What an optimal T2′ certificate looks like

Example 1: the molecule AlH₃S (SMILES [AlH2][SH]) with its H3–Al–S–H5 dihedral at 90°, in 6-31G

The molecule AlH₃S (SMILES [AlH2][SH]), turned about its Al–S bond so that the dihedral H3–Al–S–H5 is 90° (from 91°). Its nuclei are fixed at these points, in Å:
Al −0.026 −0.017 1.113
S −0.031 0.071 −1.068
H3 0.896 0.895 1.938
H4 −0.978 −0.957 1.868
H5 0.92 −0.853 −1.184
We keep 12 electrons in 22 delocalized RHF/6-31G orbitals, and freeze 20 core electrons. They are named by their main parts. Filled in Hartree–Fock: 1 = σ(Al–S) + sp(S) + σ(S–H5), 2 = σ(Al–S) + σ(Al–H3) + σ(Al–H4) − σ(S–H5), 3 = σ(Al–S) − σ(Al–H3) − σ(Al–H4) + sp(S) − σ(S–H5), 4 = σ(Al–H3) − σ(Al–H4) + p(S), 5 = σ(Al–S) − σ(Al–H3) − σ(Al–H4) − sp(S), 6 = p(S). Empty: 7 = p(Al), 8 = σ*(Al–S), 9 = σ*(S–H5), 10 = σ*(Al–S) − σ*(Al–H3) − σ*(Al–H4) + σ*(S–H5), 11 = σ*(Al–H3) − σ*(Al–H4). Outer (empty, and beyond the valence shells): 12–15 = s, px, py, pz on Al; 16–19 = s, px, py, pz on S; 20 = s on H3; 21 = s on H4; 22 = s on H5.

H is the Hamiltonian in these orbitals, defined by its integrals rounded to doubles, and E₀ is its lowest singlet energy, in this finite basis and not the continuum. Energies are in millihartree, measured from the Hartree–Fock energy, rounded to −641.11052 hartree. Hartree–Fock means the solution that our iterations reach, which need not be the lowest. Bounds are proved, rounding errors included, and other numbers are only computed. The bounds are rounded outwards, and the windows between them come from the printed numbers. A solve can stop short of its optimum, usually by under 0.1 millihartree, so two solves of the same program can differ slightly.

A lower bound L comes from a semidefinite program that writes H − L as a sum of squares, plus terms that vanish at this electron number and spin. The P, Q and G conditions supply the squares O†O in which O is a sum of terms a_p a_q (P), of terms a†_p a†_q (Q), or of terms a†_p a_q and a constant (G). The T2′ condition supplies (C + u)†(C + u) + (C + v)(C + v)†, whose three-body parts cancel. Here C is a sum of cubic terms a†_p a_q a_r, and u and v are sums of single annihilators. We use the doublet part of T2′, in which C has spin ½ and is a sum of terms E_pq a_r, where E_pq = a†_p↑ a_q↑ + a†_p↓ a_q↓. The dual program minimizes the energy over one- and two-electron density matrices that give the vanishing terms a zero mean and no allowed square a negative one. No real state need have these relaxed density matrices. A square's mean is a quadratic form in its coefficients, so each condition says that this form's matrix has no negative eigenvalue. To write it, we normal-order the terms with respect to Hartree–Fock, and count distinct products of spin-orbital operators as orthonormal.

An upper bound comes from a trial state, for which we try two or more choices of orbitals and starting point, suggested by a rough solve with T2′, and keep the most promising. Apart from the bound, we compute the state's second-order perturbation correction, from a random sample of its terms if there are too many to sum. After the rough solve, each solve starts near the trial state's density matrices or from an earlier solution, so a relaxed value that hardly affects the lower bound can stay too close to the trial state's.

A selected-CI trial state of about 1 million determinants in localized orbitals gives E₀ ≤ −111.4, and second-order perturbation theory would lower its energy by 0.26. P, Q and G give E₀ ≥ −144.4, so the window between the bounds is 33.0 wide. Adding T2′ gives E₀ ≥ −112.6, a window of 1.2.

Where the energy is. The pair energy of two occupied orbitals is the mean of the terms of H that move an electron from each into the empty orbitals.
pair (a selection) | in the trial state | relaxed, with P, Q and G | relaxed, with T2′ too
1,1 | −4.2 | −6.7 | −4.3
1,3 | −5.4 | −7.2 | −5.5
2,2 | −6.2 | −9.1 | −6.3
2,3 | −8.4 | −10.5 | −8.5
2,4 | −7.9 | −10.2 | −7.9
2,5 | −4.6 | −6.1 | −4.6
3,3 | −9.7 | −11.2 | −9.7
3,5 | −6.0 | −7.8 | −6.1
4,4 | −8.4 | −9.8 | −8.5
5,5 | −6.3 | −7.9 | −6.4
5,6 | −6.9 | −8.8 | −7.0

Where the slack is. The certificate isn't unique, since a conserved quantity such as N̂ times an annihilator can be moved between C and u and v. We move all of those out of C, which makes its coefficients traceless. A block's weight is the sum of its squared coefficients, its rank counts its orthogonal squares that weigh over 1 millihartree, and its slack is the mean of its squares in the trial state. The slacks add up to the window, apart from rounding. A spin multiplet of squares counts once in the rank, and in full in the weight. With T2′, the ranks can depend on how many squares our solver starts with, and need not be what the optimum requires. With P, Q and G alone:
block | rank | weight | slack
singlet P | 131 | 9600 | 3.31
triplet P | 98 | 15000 | 3.76
singlet Q | 13 | 1500 | 3.02
triplet Q | 2 | 88 | 0.14
singlet G | 99 | 14000 | 16.28
triplet G | 63 | 9000 | 6.38
With T2′:
block | rank | weight | slack
singlet P | 70 | 4500 | 0.03
triplet P | 50 | 3200 | 0.01
singlet Q | 4 | 260 | 0.03
triplet Q | 0 | under 1 | 0.00
singlet G | 14 | 730 | 0.09
triplet G | 17 | 530 | 0.01
T2′ | 23 | 20000 | 0.87

Dressed annihilators. The Hartree–Fock state is annihilated by a_s if s is empty and by a†_s if s is filled. So call a_s the leading term of s, in u if s is empty and in v if it is filled. Let Z be the Gram matrix of the T2′ squares' coefficients, shared equally between the two spins, and let W be its block on the leading terms. Column s of Z W⁻¹ defines a square τ_s with the coefficient 1 on the leading term of s and 0 on the other leading terms. With no repulsion, W could be f − μ on the empty orbitals and μ − f on the filled ones, for the Fock matrix f and a Fermi level μ. The table compares them, for the valence orbitals and one outer orbital of each type. It then gives, in thousandths, the trial state's mean of the leading term's square alone (n_s or 1 − n_s, for one spin), its mean of τ_s, and the mean of τ_s at the relaxed density matrices of P, Q and G, where a negative value is a violation. We start the solver with each W_ss near |f_ss − μ|. We stop it once the bound has settled, so a W_ss that hardly affects the bound can still be well off its optimal value.
orbital (a selection) | f_ss | W_ss | leading term alone | τ_s | τ_s, relaxed
1 | −975 | 650 | 6.4 | 0.07 | −4.8
2 | −596 | 323 | 14.6 | 0.15 | −8.9
3 | −531 | 263 | 17.2 | 0.16 | −8.3
4 | −462 | 192 | 15.0 | 0.19 | −5.3
5 | −423 | 158 | 15.2 | 0.31 | −8.0
6 | −372 | 103 | 11.9 | 0.24 | 2.3
7 | 39 | 19 | 5.2 | 0.31 | −2.8
8 | 198 | 162 | 13.4 | 0.16 | −7.5
9 | 358 | 288 | 15.7 | 0.11 | −4.5
10 | 390 | 332 | 12.3 | 0.09 | −3.9
11 | 449 | 389 | 10.8 | 0.09 | −5.4
12 | 204 | 201 | 1.3 | 0.03 | 0.1
13 | 272 | 267 | 1.1 | 0.02 | −0.1
16 | 631 | 578 | 3.2 | 0.03 | −0.8
17 | 570 | 526 | 3.8 | 0.03 | −0.8
20 | 1045 | 910 | 1.3 | 0.02 | −0.2

Off the diagonal:
orbitals (a selection) | f_st | W_st
9,22 (empty) | 299 | 250
11,21 (empty) | −255 | −199
11,20 (empty) | 254 | 199
10,20 (empty) | −233 | −184

Double excitations. If the state has the amplitude t on the excitation i↑ j↓ → a↑ b↓, then to first order τ_a needs the term −t E_bj a_i and τ_i the term t E_jb a_a, in order to vanish on it. First-order perturbation theory with the diagonal of f gives t = −(ai|bj)/Δ, where Δ = f_aa + f_bb − f_ii − f_jj. The trial state's counterpart is ⟨a†_a↑ a†_b↓ a_j↓ a_i↑⟩.
i,j → a,b (a selection) | (ai|bj) | Δ | first-order t | trial state | coefficient in τ_a | in τ_i
1,1 → 9,9 | 58 | 2666 | −0.022 | −0.024 | 0.020 | −0.026
2,2 → 7,7 | 34 | 1270 | −0.027 | −0.038 | 0.029 | −0.037
2,2 → 8,8 | 30 | 1588 | −0.019 | −0.022 | 0.020 | −0.025
2,2 → 9,9 | 33 | 1908 | −0.017 | −0.023 | 0.022 | −0.021
2,2 → 10,10 | 40 | 1972 | −0.020 | −0.026 | 0.022 | −0.024
2,3 → 9,9 | 46 | 1843 | −0.025 | −0.035 | 0.035 | −0.031
2,4 → 8,11 | 30 | 1705 | −0.018 | −0.024 | 0.025 | −0.026
3,3 → 9,9 | 90 | 1778 | −0.051 | −0.071 | 0.072 | −0.066
4,4 → 10,10 | 59 | 1704 | −0.035 | −0.049 | 0.045 | −0.050
4,4 → 11,11 | 56 | 1822 | −0.031 | −0.041 | 0.038 | −0.035
4,5 → 10,11 | 26 | 1724 | −0.015 | −0.023 | 0.022 | −0.021
5,5 → 8,8 | 45 | 1242 | −0.036 | −0.046 | 0.045 | −0.053
5,5 → 19,19 | 37 | 1972 | −0.019 | −0.021 | 0.022 | −0.010
5,6 → 8,11 | 23 | 1442 | −0.016 | −0.022 | 0.022 | −0.028
6,4 → 10,10 | −27 | 1614 | 0.017 | 0.025 | −0.023 | 0.026
6,6 → 11,11 | 26 | 1642 | −0.016 | −0.022 | 0.022 | −0.022

Other terms. These are the largest coefficients of E_pq a_r in some of the τ_s. Before each we give the integral (sr|pq), to which its product with a†_s contributes.

τ_2:
p,q,r | (sr|pq) | coefficient
21,21,4 | −95 | 0.08
20,20,4 | 94 | −0.08
22,22,3 | 95 | −0.08
22,22,9 | 63 | −0.07
7,8,7 | 25 | −0.06
9,9,3 | 106 | −0.06
20,20,3 | −64 | 0.06
21,21,3 | −63 | 0.05

τ_4:
p,q,r | (sr|pq) | coefficient
21,21,2 | −95 | 0.13
20,20,2 | 94 | −0.13
21,21,4 | 311 | −0.13
20,20,4 | 309 | −0.12
21,21,10 | −85 | 0.12
20,20,10 | 85 | −0.12
11,10,10 | −56 | 0.09
2,4,2 | 84 | −0.09

τ_9:
p,q,r | (sr|pq) | coefficient
22,22,3 | 114 | 0.10
22,22,9 | 439 | 0.10
1,3,3 | −67 | −0.10
9,3,3 | 90 | 0.07
9,9,9 | 486 | 0.07
3,1,3 | −67 | −0.07
1,1,9 | 441 | 0.06
9,9,3 | 49 | 0.05

τ_10:
p,q,r | (sr|pq) | coefficient
2,4,4 | 57 | 0.07
11,10,4 | −56 | −0.06
8,11,4 | 33 | 0.06
4,2,4 | 57 | 0.06
10,10,2 | 4 | −0.06
11,4,10 | −43 | −0.05
21,21,4 | −85 | −0.05
20,20,4 | 85 | 0.05

How the squares rebuild H. The term a†_s↑ a†_p↓ a_q↓ a_r↑ has the coefficient (sr|pq) in H. The T2′ squares supply it through products of a cubic term with a single operator from u or v, which can carry any of the four indices, and through products of two cubic terms. Up to rounding, the parts in each row add up to the integral.
integral (a selection) | value | single s | single r | single p | single q | two cubic terms | P | Q and G
(1,3|1,3) | 79 | 19 | 4 | 19 | 4 | 2 | 0 | 31
(1,3|9,3) | −67 | −4 | −15 | −24 | −22 | −1 | 0 | −2
(2,4|2,4) | 84 | 16 | 15 | 16 | 15 | 5 | 1 | 16
(2,4|8,11) | 51 | 15 | 8 | 6 | 13 | 9 | 1 | 0
(2,4|10,4) | 57 | 3 | 12 | 25 | 14 | 2 | 0 | 1
(2,4|10,11) | −61 | −17 | −10 | −6 | −14 | −10 | −3 | 0
(3,9|3,9) | 90 | 18 | 20 | 18 | 20 | 2 | 3 | 8
(4,10|4,10) | 59 | 10 | 15 | 10 | 15 | −1 | 7 | 3
(4,10|11,10) | −56 | −15 | −16 | −7 | −12 | −2 | −5 | 0
(9,22|9,22) | 80 | 2 | 21 | 2 | 21 | −4 | 37 | 0
(10,11|10,11) | 65 | 4 | 6 | 4 | 6 | 6 | 39 | 0

Example 2: the sulfonium ion with its S–H4 bond stretched to 1.75 Å, in 6-31G*

The definitions and methods carry over from above, with every symbol now referring to this example.

The sulfonium ion (H₃S⁺, SMILES [SH3+]), with its S–H4 bond stretched from 1.36 to 1.75 Å. Its nuclei are fixed at these points, in Å:
S −0.043 0.12 0
H2 −0.454 −0.71 0.989
H3 −0.454 −0.71 −0.989
H4 1.592 −0.504 0
We keep 8 electrons in 19 localized RHF/6-31G* orbitals, and freeze 10 core electrons. Filled in Hartree–Fock: 1 = sp(S), 2 = σ(S–H2), 3 = σ(S–H3), 4 = σ(S–H4). Empty: 5 = σ*(S–H2), 6 = σ*(S–H3), 7 = σ*(S–H4). Outer (empty, and beyond the valence shells): 8–16 = s, px, py, pz, dxy, dyz, dz², dxz, dx²−y² on S; 17 = s on H2; 18 = s on H3; 19 = s on H4.

Energies are in millihartree, measured from the Hartree–Fock energy, rounded to −398.89002 hartree.

A selected-CI trial state of about 500,000 determinants in natural orbitals gives E₀ ≤ −161.9, and second-order perturbation theory would lower its energy by 0.04. P, Q and G give E₀ ≥ −201.6, so the window between the bounds is 39.7 wide. Adding T2′ gives E₀ ≥ −163.1, a window of 1.2.

Where the energy is.
pair (a selection) | in the trial state | relaxed, with P, Q and G | relaxed, with T2′ too
1,1: sp(S), sp(S) | −21.5 | −29.6 | −21.7
1,3: sp(S), σ(S–H3) | −10.6 | −12.5 | −10.7
1,4: sp(S), σ(S–H4) | −13.1 | −15.4 | −13.1
2,2: σ(S–H2), σ(S–H2) | −21.1 | −27.2 | −21.3
2,3: σ(S–H2), σ(S–H3) | −8.7 | −11.4 | −8.8
3,4: σ(S–H3), σ(S–H4) | −9.8 | −12.4 | −9.9
4,4: σ(S–H4), σ(S–H4) | −29.1 | −34.0 | −29.3

Where the slack is. With P, Q and G alone:
block | rank | weight | slack
singlet P | 125 | 16000 | 7.55
triplet P | 95 | 29000 | 6.88
singlet Q | 4 | 600 | 1.87
triplet Q | 0 | under 1 | 0.00
singlet G | 59 | 17000 | 16.39
triplet G | 39 | 9600 | 6.89
With T2′:
block | rank | weight | slack
singlet P | 55 | 5700 | 0.03
triplet P | 34 | 4500 | 0.01
singlet Q | 1 | 61 | 0.02
triplet Q | 0 | under 1 | 0.00
singlet G | 7 | 1100 | 0.14
triplet G | 4 | 40 | 0.00
T2′ | 21 | 25000 | 0.88

Dressed annihilators.
orbital (a selection) | f_ss | W_ss | leading term alone | τ_s | τ_s, relaxed
1 sp(S) | −939 | 331 | 23.5 | 0.26 | −5.6
2 σ(S–H2) | −1002 | 405 | 19.8 | 0.16 | −7.2
3 σ(S–H3) | −1002 | 405 | 19.8 | 0.16 | −7.2
4 σ(S–H4) | −853 | 294 | 41.1 | 0.22 | −6.4
5 σ*(S–H2) | 60 | 248 | 16.2 | 0.13 | −4.1
6 σ*(S–H3) | 60 | 248 | 16.2 | 0.13 | −4.1
7 σ*(S–H4) | −142 | 75 | 38.2 | 0.31 | −4.8
8 outer s(S) | 395 | 590 | 1.7 | 0.01 | −0.1
9 outer px(S) | 280 | 500 | 2.3 | 0.02 | 0.0
12 outer dxy(S) | 739 | 853 | 4.7 | 0.03 | −2.2
17 outer s(H2) | 697 | 876 | 0.9 | 0.01 | 0.0

Off the diagonal:
orbitals (a selection) | f_st | W_st
1,3 (occupied) | −148 | 129
1,4 (occupied) | −121 | 101
2,3 (occupied) | −107 | 94
2,4 (occupied) | −82 | 69
6,18 (empty) | 292 | 234
7,19 (empty) | 200 | 143
13,18 (empty) | 167 | 145
6,13 (empty) | 122 | 112

Double excitations.
i,j → a,b (a selection) | (ai|bj) | Δ | first-order t | trial state | coefficient in τ_a | in τ_i
1,1 → 5,5: sp(S), sp(S) → σ*(S–H2), σ*(S–H2) | 39 | 1998 | −0.020 | −0.030 | 0.029 | −0.036
1,1 → 7,7: sp(S), sp(S) → σ*(S–H4), σ*(S–H4) | 34 | 1594 | −0.021 | −0.027 | 0.026 | −0.037
1,1 → 12,12: sp(S), sp(S) → outer dxy(S), outer dxy(S) | 71 | 3356 | −0.021 | −0.027 | 0.027 | −0.022
1,1 → 16,16: sp(S), sp(S) → outer dx²−y²(S), outer dx²−y²(S) | 70 | 3330 | −0.021 | −0.027 | 0.027 | −0.023
1,2 → 7,15: sp(S), σ(S–H2) → σ*(S–H4), outer dxz(S) | 21 | 2529 | −0.008 | −0.011 | 0.013 | −0.011
1,3 → 6,6: sp(S), σ(S–H3) → σ*(S–H3), σ*(S–H3) | −12 | 2061 | 0.006 | 0.022 | −0.022 | 0.020
1,4 → 10,7: sp(S), σ(S–H4) → outer py(S), σ*(S–H4) | −24 | 1924 | 0.012 | 0.015 | −0.018 | 0.015
2,2 → 5,17: σ(S–H2), σ(S–H2) → σ*(S–H2), outer s(H2) | 50 | 2761 | −0.018 | −0.012 | 0.007 | −0.003
2,2 → 15,15: σ(S–H2), σ(S–H2) → outer dxz(S), outer dxz(S) | 41 | 3464 | −0.012 | −0.012 | 0.013 | −0.012
2,4 → 5,7: σ(S–H2), σ(S–H4) → σ*(S–H2), σ*(S–H4) | 27 | 1773 | −0.015 | −0.017 | 0.017 | −0.014
2,4 → 7,7: σ(S–H2), σ(S–H4) → σ*(S–H4), σ*(S–H4) | −7 | 1571 | 0.004 | 0.013 | −0.016 | 0.014
3,1 → 14,5: σ(S–H3), sp(S) → outer dz²(S), σ*(S–H2) | −26 | 2722 | 0.010 | 0.013 | −0.014 | 0.014
3,2 → 6,5: σ(S–H3), σ(S–H2) → σ*(S–H3), σ*(S–H2) | 24 | 2124 | −0.011 | −0.013 | 0.013 | −0.010
3,3 → 6,6: σ(S–H3), σ(S–H3) → σ*(S–H3), σ*(S–H3) | 135 | 2124 | −0.064 | −0.090 | 0.087 | −0.080
3,3 → 14,14: σ(S–H3), σ(S–H3) → outer dz²(S), outer dz²(S) | 52 | 3446 | −0.015 | −0.016 | 0.018 | −0.017
3,3 → 18,18: σ(S–H3), σ(S–H3) → outer s(H3), outer s(H3) | 62 | 3398 | −0.018 | −0.018 | 0.019 | −0.013
4,1 → 7,7: σ(S–H4), sp(S) → σ*(S–H4), σ*(S–H4) | −8 | 1508 | 0.005 | 0.032 | −0.032 | 0.023
4,1 → 16,7: σ(S–H4), sp(S) → outer dx²−y²(S), σ*(S–H4) | 26 | 2376 | −0.011 | −0.019 | 0.019 | −0.017
4,2 → 5,7: σ(S–H4), σ(S–H2) → σ*(S–H2), σ*(S–H4) | 10 | 1773 | −0.006 | −0.014 | 0.010 | −0.012
4,4 → 7,7: σ(S–H4), σ(S–H4) → σ*(S–H4), σ*(S–H4) | 139 | 1422 | −0.098 | −0.162 | 0.182 | −0.148
4,4 → 7,9: σ(S–H4), σ(S–H4) → σ*(S–H4), outer px(S) | −23 | 1844 | 0.012 | 0.015 | −0.015 | 0.013
4,4 → 15,15: σ(S–H4), σ(S–H4) → outer dxz(S), outer dxz(S) | 47 | 3166 | −0.015 | −0.014 | 0.019 | −0.014
4,4 → 16,16: σ(S–H4), σ(S–H4) → outer dx²−y²(S), outer dx²−y²(S) | 50 | 3158 | −0.016 | −0.014 | 0.019 | −0.014

Other terms.

τ_1, led by sp(S):
p,q,r | (sr|pq) | coefficient
7,12,1: σ*(S–H4), outer dxy(S), sp(S) | 65 | −0.11
19,19,7: outer s(H4), outer s(H4), σ*(S–H4) | 33 | −0.09
6,13,1: σ*(S–H3), outer dyz(S), sp(S) | −66 | 0.08
5,13,1: σ*(S–H2), outer dyz(S), sp(S) | 66 | −0.08
8,10,1: outer s(S), outer py(S), sp(S) | 67 | −0.08
17,17,5: outer s(H2), outer s(H2), σ*(S–H2) | 42 | −0.08
18,18,6: outer s(H3), outer s(H3), σ*(S–H3) | 42 | −0.08
7,1,12: σ*(S–H4), sp(S), outer dxy(S) | 41 | −0.07

τ_4, led by σ(S–H4):
p,q,r | (sr|pq) | coefficient
19,19,7: outer s(H4), outer s(H4), σ*(S–H4) | −156 | 0.30
19,7,19: outer s(H4), σ*(S–H4), outer s(H4) | −70 | 0.19
7,7,7: σ*(S–H4), σ*(S–H4), σ*(S–H4) | −81 | 0.17
19,19,4: outer s(H4), outer s(H4), σ(S–H4) | 411 | −0.16
4,7,7: σ(S–H4), σ*(S–H4), σ*(S–H4) | 139 | −0.15
7,7,4: σ*(S–H4), σ*(S–H4), σ(S–H4) | 477 | −0.11
19,7,7: outer s(H4), σ*(S–H4), σ*(S–H4) | −69 | 0.11
4,4,7: σ(S–H4), σ(S–H4), σ*(S–H4) | −10 | 0.09

τ_12, led by outer dxy(S):
p,q,r | (sr|pq) | coefficient
1,1,4: sp(S), sp(S), σ(S–H4) | 40 | 0.04
12,1,1: outer dxy(S), sp(S), sp(S) | 71 | 0.03
1,4,1: sp(S), σ(S–H4), sp(S) | 37 | 0.03
9,8,1: outer px(S), outer s(S), sp(S) | 29 | 0.03
4,1,1: σ(S–H4), sp(S), sp(S) | 37 | 0.03
7,1,1: σ*(S–H4), sp(S), sp(S) | 41 | 0.03
7,4,12: σ*(S–H4), σ(S–H4), outer dxy(S) | 114 | 0.02
10,8,4: outer py(S), outer s(S), σ(S–H4) | 25 | 0.02

τ_16, led by outer dx²−y²(S):
p,q,r | (sr|pq) | coefficient
1,1,1: sp(S), sp(S), sp(S) | −61 | −0.05
16,1,1: outer dx²−y²(S), sp(S), sp(S) | 70 | 0.03
10,8,1: outer py(S), outer s(S), sp(S) | −27 | −0.03
7,4,16: σ*(S–H4), σ(S–H4), outer dx²−y²(S) | 113 | 0.02
16,7,4: outer dx²−y²(S), σ*(S–H4), σ(S–H4) | 38 | 0.02
4,1,4: σ(S–H4), sp(S), σ(S–H4) | 30 | 0.02
1,1,3: sp(S), sp(S), σ(S–H3) | 17 | 0.02
1,1,2: sp(S), sp(S), σ(S–H2) | 17 | 0.02

How the squares rebuild H.
integral (a selection) | value | single s | single r | single p | single q | two cubic terms | P | Q and G
(1,4|1,4) | 31 | 12 | −1 | 12 | −1 | −1 | 1 | 10
(1,4|1,12) | 37 | 8 | 0 | 7 | 20 | 1 | 0 | 2
(2,5|2,5) | 135 | 29 | 26 | 29 | 26 | 0 | 15 | 9
(2,17|5,17) | −72 | −9 | −23 | −1 | −24 | 0 | −16 | −1
(4,7|4,7) | 139 | 38 | 15 | 38 | 15 | 8 | 17 | 8
(4,19|7,19) | −70 | −6 | −29 | 0 | −25 | −1 | −9 | 0
(6,18|6,18) | 93 | 0 | 8 | 0 | 8 | −3 | 81 | −1
(7,19|7,19) | 109 | 2 | 40 | 2 | 40 | −1 | 27 | −1